A wire network of eight cells at flux 1/8 per square

1 2 3 ·
4 4 5 6
4 4 7 8

Equal digits mark the unit squares of one cell, and thin wires follow the cells' outlines. With f = 1/8 flux quanta per square, bound the lowest eigenvalue λ of (−i d/ds − a)², where a is the vector potential along a wire and junctions are Kirchhoff. In a superconductor, λ sets the Little–Parks shift of Tc.

Bounds are rounded outwards (lower ones down, upper ones up). Percentages come from the printed bounds.

From the picture's lower left corner, the junctions are at A(1, 3), B(2, 3), C(0, 2), D(1, 2), E(2, 2), F(3, 2), G(2, 1), H(3, 1), I(4, 1), J(2, 0), K(3, 0). A ring of length P whose flux is δ from an integer costs at least (2πδ/P)². Share out each wire's kinetic energy among rings:

cells enclosed | wires | P | flux | level | share | share×level ≥
1 | AC AD CD | 4 | 1/8 | π²/256 | 2/5 | 0.0154
2 | AB AD BE DE | 4 | 1/8 | π²/256 | 1/10 | 0.0038
3 | BE BF EF | 4 | 1/8 | π²/256 | 1/5 | 0.0077
4 | CD CJ DE EG GJ | 8 | 1/2 | π²/64 | 1/5 | 0.0308
6 | FH FI HI | 4 | 1/8 | π²/256 | 2/5 | 0.0154
8 | HI HK IK | 4 | 1/8 | π²/256 | 1/10 | 0.0038
1, 2 | AB AC BE CD DE | 6 | 1/4 | π²/144 | 1/5 | 0.0137
1, 4 | AC AD CJ DE EG GJ | 10 | 5/8 | 9π²/1600 | 1/10 | 0.0055
2, 3 | AB AD BF DE EF | 6 | 1/4 | π²/144 | 3/10 | 0.0205
2, 4 | AB AD BE CD CJ EG GJ | 10 | 5/8 | 9π²/1600 | 1/10 | 0.0055
6, 8 | FH FI HK IK | 6 | 1/4 | π²/144 | 1/10 | 0.0068
7, 8 | GH GJ HI IK JK | 6 | 1/4 | π²/144 | 3/10 | 0.0205
3, 5, 7 | BE BF EG FH GJ HK JK | 8 | 3/8 | 9π²/1024 | 1/5 | 0.0173
5, 6, 7 | EF EG FI GJ HI HK JK | 8 | 3/8 | 9π²/1024 | 1/10 | 0.0086
5, 6, 8 | EF EG FI GH HK IK | 8 | 3/8 | 9π²/1024 | 1/5 | 0.0173
1, 2, 3, 5 | AB AC BF CD DE EG FH GH | 10 | 1/2 | π²/100 | 1/10 | 0.0098
1, 2, 3, 4, 5, 6, 7, 8 | AB AC BF CJ FI IK JK | 14 | 11/8 | 9π²/3136 | 1/5 | 0.0056

No wire's shares may exceed 1 in all, and each wire collects share×level from every ring through it. The phase θ is for later.

wire | cells beside it | ℓ | θ = 2πf∫x dy | share used | cost per probability
AB | 2 | 1 | 0 | 1 | 0.0038 + 0.0137 + 0.0205 + 0.0055 + 0.0098 + 0.0056 = 0.0589
AC | 1 | 2 | 0 | 1 | 0.0154 + 0.0137 + 0.0055 + 0.0098 + 0.0056 = 0.0500
AD | 1, 2 | 1 | −π/4 | 1 | 0.0154 + 0.0038 + 0.0055 + 0.0205 + 0.0055 = 0.0507
BE | 2, 3 | 1 | −π/2 | 4/5 | 0.0038 + 0.0077 + 0.0137 + 0.0055 + 0.0173 = 0.0480
BF | 3 | 2 | −3π/4 | 1 | 0.0077 + 0.0205 + 0.0173 + 0.0098 + 0.0056 = 0.0609
CD | 1, 4 | 1 | 0 | 1 | 0.0154 + 0.0308 + 0.0137 + 0.0055 + 0.0098 = 0.0752
CJ | 4 | 4 | 0 | 3/5 | 0.0308 + 0.0055 + 0.0055 + 0.0056 = 0.0474
DE | 2, 4 | 1 | 0 | 1 | 0.0038 + 0.0308 + 0.0137 + 0.0055 + 0.0205 + 0.0098 = 0.0841
EF | 3, 5 | 1 | 0 | 4/5 | 0.0077 + 0.0205 + 0.0086 + 0.0173 = 0.0541
EG | 4, 5 | 1 | −π/2 | 1 | 0.0308 + 0.0055 + 0.0055 + 0.0173 + 0.0086 + 0.0173 + 0.0098 = 0.0948
FH | 5, 6 | 1 | −3π/4 | 4/5 | 0.0154 + 0.0068 + 0.0173 + 0.0098 = 0.0493
FI | 6 | 2 | −π | 1 | 0.0154 + 0.0068 + 0.0086 + 0.0173 + 0.0056 = 0.0537
GH | 5, 7 | 1 | 0 | 3/5 | 0.0205 + 0.0173 + 0.0098 = 0.0476
GJ | 4, 7 | 1 | −π/2 | 1 | 0.0308 + 0.0055 + 0.0055 + 0.0205 + 0.0173 + 0.0086 = 0.0882
HI | 6, 8 | 1 | 0 | 9/10 | 0.0154 + 0.0038 + 0.0205 + 0.0086 = 0.0483
HK | 7, 8 | 1 | −3π/4 | 7/10 | 0.0038 + 0.0068 + 0.0173 + 0.0086 + 0.0173 = 0.0538
IK | 8 | 2 | −π | 9/10 | 0.0038 + 0.0068 + 0.0205 + 0.0173 + 0.0056 = 0.0540
JK | 7 | 1 | 0 | 4/5 | 0.0205 + 0.0173 + 0.0086 + 0.0056 = 0.0520

The cheapest wire bounds the whole, so λ ≥ 0.0474, set by CJ. From above, London's trial state has constant modulus. If its phase winds (0, 0, 0, 1, 0, 0, 0, 0) times around the cells, its loop currents 2πj obey Kirchhoff's equations, with lengths as resistances and winding − flux as the source:

4j₁ − j₂ − j₄ = −1/8
−j₁ + 4j₂ − j₃ − j₄ = −1/8
−j₂ + 4j₃ − j₅ = −1/8
−j₁ − j₂ + 8j₄ − j₅ − j₇ = 1 − 1/2
−j₃ − j₄ + 4j₅ − j₆ − j₇ = −1/8
−j₅ + 4j₆ − j₈ = −1/8
−j₄ − j₅ + 4j₇ − j₈ = −1/8
−j₆ − j₇ + 4j₈ = −1/8

Thus j ≈ (−0.03292, −0.04468, −0.05877, 0.03798, −0.06540, −0.06265, −0.05315, −0.06020), and Σj×(right side) ≈ 0.06621. Times 4π², over the total length 25, this gives λ ≤ 0.1046. The windings (0, 0, 0, 0, 0, 0, 0, 0) give the next-lowest value, 0.2300.

Solving on each wire gives an exact count. The levels below k² number Σ⌊kℓ/π⌋ plus the negative pivots of the Hermitian matrix with diagonal Σ cot kℓ and off-diagonals −Σexp(iθ)/sin kℓ.

Here every kℓ is below π, so only the pivots count.

k | pivots, A to K | count
0.315 | 7.51, 6.12, 4.29, 3.94, 6.68, 5.85, 6.99, 8.37, 3.36, 4.20, 0.0033 | 0
0.3151 | 7.51, 6.12, 4.29, 3.94, 6.68, 5.85, 6.99, 8.36, 3.36, 4.20, −0.0021 | 1

The count gives 0.099225 ≤ λ ≤ 0.099289. The rings reach 48% of that upper bound, and London's exceeds it by 5.3%.

The three methods at this and other fields:

flux f | rings' bound, best shares | λ | London's bound | windings
1/16 | 0.0333 | 0.0527 to 0.0528 | 0.0575 | (0, 0, 0, 0, 0, 0, 0, 0)
1/8 | 0.0510 | 0.099225 to 0.099289 | 0.105 | (0, 0, 0, 1, 0, 0, 0, 0)
3/16 | 0.0685 | 0.153 to 0.154 | 0.207 | (0, 0, 0, 1, 0, 0, 0, 0)
1/4 | 0.0986 | 0.196 to 0.197 | 0.344 | (0, 0, 0, 1, 1, 0, 0, 0)
3/8 | 0.118 | 0.246 to 0.247 | 0.514 | (0, 1, 0, 1, 1, 0, 0, 1)
1/2 | 0.0986 | 0.234 to 0.235 | 0.469 | (0, 1, 0, 2, 1, 0, 0, 1)